Nucleation of superconductivity in a film in a stepped magnetic field

The linearized Ginzburg–Landau operator H = −∂²/∂x² + (−i∂/∂y − A(x))² + V(x) acts in the continuum strip, with ∂ψ/∂x = ½ψ at x = 0 and ψ = 0 at x = 2. The field B = A′ is 1 for 0 < x < 1 and 0 for 1 < x < 2, and A(0) = 0. V is 0.5 for 0 < x < 1, and otherwise 0. Enclose E, the bottom of the spectrum.

Bounds are rounded outwards (lower ones down, upper ones up), and the parabolas' minima are rounded down. Gaps come from the printed numbers.

Here A = x and 1 in turn. For ψ = e^(iky)f(x), the potential for f is (A − k)² + V, with lowest level E(k).

From above, take f = 2 + x − x² on 0 < x < 2.
x | ∫f² | ∫f′² | ∫Af² | ∫A²f²
0 to 1 | 47/10 | 1/3 | 47/20 | 54/35
1 to 2 | 17/10 | 13/3 | 17/10 | 17/10
The best k is ⟨A⟩ ≈ 0.632813, with energy 0.7292 + 0.5067 − 0.4005 + 0.6797 (the last from V and the boundary), so E ≤ 1.516.

A ranges from 0 to 1, and beyond those k the potential only rises. In between, E(k) − k² is a minimum of functions linear in k, so it's concave and lies above its chords. Fine step potentials bound E(k) at each node:
k | E(k) ≥ | parabola below E back to the last node (rounded) | its minimum
0 | 1.881 | – | –
0.6 | 1.511 | k² − 1.2167k + 1.8810 | 1.511 at 0.6
1 | 1.634 | k² − 1.2925k + 1.9265 | 1.508 at 0.65
The weakest stretch, 0.6 to 1, gives E ≥ 1.508.

Finite elements at k = 0.634 give E ≤ 1.510954. Adding nodes where the bound is weakest, with each E(k) bounded to five places:
nodes | weakest k | lower | gap/max abs(B) | seconds
2 | 0.62 | 1.492 | 0.019 | 0.04
4 | 0.64 | 1.51074 | 2.1e-4 | 0.07
5 | 0.63 | 1.510907 | 4.7e-5 | 0.08
With 5 nodes, the parabolas stay above the unrounded upper bound outside [0.6, 0.64], so any minimizing k lies there.

At k = 0.634, ⟨x⟩ ≈ 0.71, ⟨(A − k)²⟩ ≈ 0.105 and E″ ≈ 1.8, and the regions hold 0.7385 and 0.2615 of the state (uncertified).